Exactly solvable pieces for the mixed-spin (1, 3/2) Heisenberg model on a modulated simple cubic lattice, J = (2/3, 1)

Spins 1 (A and C sites) and 3/2 (B sites) sit on an infinite simple cubic lattice with a periodic pattern of couplings. Its 3D cell has four sites (A1, A2, B, C), and B(0,1,0) is B shifted by (0,1,0) cells. Each cell's twelve bonds form two symmetry classes:
class 1, J₁ = 2/3: A1–B, A1–B(0,1,0), A1–B(−1,1,0), A2–B, A2–B(−1,0,0), A2–B(−1,1,0) (making sheets)
class 2, J₂ = 1: A1–C, A1–C(1,0,0), A1–C(0,1,0), A2–C(0,0,1), A2–C(−1,0,1), A2–C(0,−1,1) (making sheets)
H = Σ J Sᵢ·Sⱼ counts each bond once, with ħ = 1. Bound the ground-state energy per site, e.

Decimal bounds are rounded outwards (lower ones down, upper ones up). Gaps and percentages come from the printed numbers.

Let cₖ be the mean of ⟨S·S⟩ over class k. The classes have 3/2 and 3/2 bonds per site, so e = c₁ + (3/2)c₂. An operator inequality on a small piece, averaged over its symmetry copies, constrains c₁ and c₂ in any state. Minimizing e under such constraints gives a lower bound. A piece's sites are numbered as listed, and a sum of spins shares its letter with its quantum number.

Single bonds allow −5/2 ≤ c₁ ≤ 3/2 for spins 1 and 3/2 and −2 ≤ c₂ ≤ 1 for spins 1 and 1, so e ≥ −11/2, with the optimum c = (−5/2, −2).

Stars.
(a) On the six-arm star {A1, C, C(1,0,0), C(0,1,0), B, B(0,1,0), B(−1,1,0)}, K = S₂+…+S₇ and T = S₁+K give S₁·K = (1/2)T(T+1) − (1/2)K(K+1) − 1, with minimum −17/2 at (K, T) = (15/2, 13/2) (next −15/2 at (13/2, 11/2), then −13/2 at (11/2, 9/2)). Its bonds 1–5, 1–6, 1–7 (class 1) and 1–2, 1–3, 1–4 (class 2) give 3c₁ + 3c₂ ≥ −17/2, which the last optimum's −27/2 violates.
(b) On the six-arm star {C, A1, A1(−1,0,0), A1(0,−1,0), A2(0,0,−1), A2(1,0,−1), A2(0,1,−1)}, K = S₂+…+S₇ and T = S₁+K give S₁·K = (1/2)T(T+1) − (1/2)K(K+1) − 1, with minimum −7 at (K, T) = (6, 5) (next −6 at (5, 4), then −5 at (4, 3)). Its six bonds of class 2 give 6c₂ ≥ −7, which the last optimum's −12 violates.
By (a) and (b), e = (1/3)(3c₁ + 3c₂) + (1/12)(6c₂) ≥ −17/6 − 7/12 = −41/12, now at c = (−5/3, −7/6).

Complete multipartite pieces.
(c) On the square {A1, A1(1,0,0), C(1,0,0), B(0,1,0)} (opposite corners first), K = S₁+S₂, L = S₃+S₄ and T = K+L give K·L = (1/2)T(T+1) − (1/2)L(L+1) − (1/2)K(K+1), with minimum −7 at (K, L, T) = (2, 5/2, 1/2) (next −11/2 at (2, 5/2, 3/2)). Its bonds 1–4, 2–4 (class 1) and 1–3, 2–3 (class 2) give 2c₁ + 2c₂ ≥ −7, which the last optimum's −17/3 satisfies.
They gain nothing, as c = (−5/3, −7/6) still satisfies all 3 inequalities kept for these pieces. The others are 4c₁ ≥ −8, from equal weights on the square {A1, A2, B, B(−1,1,0)} (opposite corners first); and 4c₂ ≥ −6, from equal weights on the square {A1, A2(1,0,−1), C, C(1,0,0)} (opposite corners first).

Trial states give upper bounds.
Put B and C down and A1 and A2 up in every cell. Then 6 of 6 and 6 of 6 bonds are antiparallel, so c = (−3/2, −1) and e ≤ −3.
On each antiparallel bond, with i up and j down, now apply exp(−2iθ SˣᵢSʸⱼ), and write s = sin θ, u = cos θ. These gates commute, and a partner of spin S shortens a site's mean spin by u^(2S). Summing 2S over a site's partners gives m = 15 (A1, A2) and 12 (B, C). With g = uᵐ⁻¹, a gated bond's ⟨S·S⟩ is multiplied by gᵢgⱼ + s(gᵢ + gⱼ):
  c₁ = −(3/2)u²⁵ − (3/2)su¹¹ − (3/2)su¹⁴
  c₂ = −u²⁵ − su¹¹ − su¹⁴
At s = 0.08, c ≈ (−1.61488, −1.07659) and e ≤ −3.2297.

Each row keeps the pieces above it, except in the last column. Gaps run from the exact fractions above to the −3.2297 of the gated state, relative to its magnitude.
pieces added | inequalities kept for these pieces (the strongest for each left side) | e ≥ | gap | e ≥ from these and single bonds
single bonds | 4 | −5.5000 | 70% | −5.5000
stars | 7 | −3.4167 | 5.8% | −3.4167
complete multipartite pieces | 3 | −3.4167 | 5.8% | −4.2500
The last column also rests on:
  for complete multipartite pieces, e = (1/2)(2c₁ + 2c₂) + (1/8)(4c₂) ≥ −7/2 − 3/4 = −17/4
Of the inequalities kept in all rows together, five aren't printed above, as no bound in the table needs them.

So −3.4167 ≤ e ≤ −3.2297. The gated state leaves slack 0.4256 in (a) and 0.5405 in (b). Multiplied by 1/3 and 1/12, that is 76% and 24% of the gap of 0.1870. With e ≤ −3.2297, single bonds and the lettered inequalities force −2.041 ≤ c₁ ≤ −1.479; −1.167 ≤ c₂ ≤ −0.792.

Varying J₁ alone also uses:
  6c₁ ≥ −21/2, from equal weights on the six-arm star {B, A1, A2, A1(0,−1,0), A2(1,0,0), A1(1,−1,0), A2(1,−1,0)}
The bound is then a broken line:
J₁ | optimal c | e ≥
0 to 1 | (−5/3, −7/6) | −7/4 − (5/2)J₁
1 to 2 | (−7/4, −13/12) | −13/8 − (21/8)J₁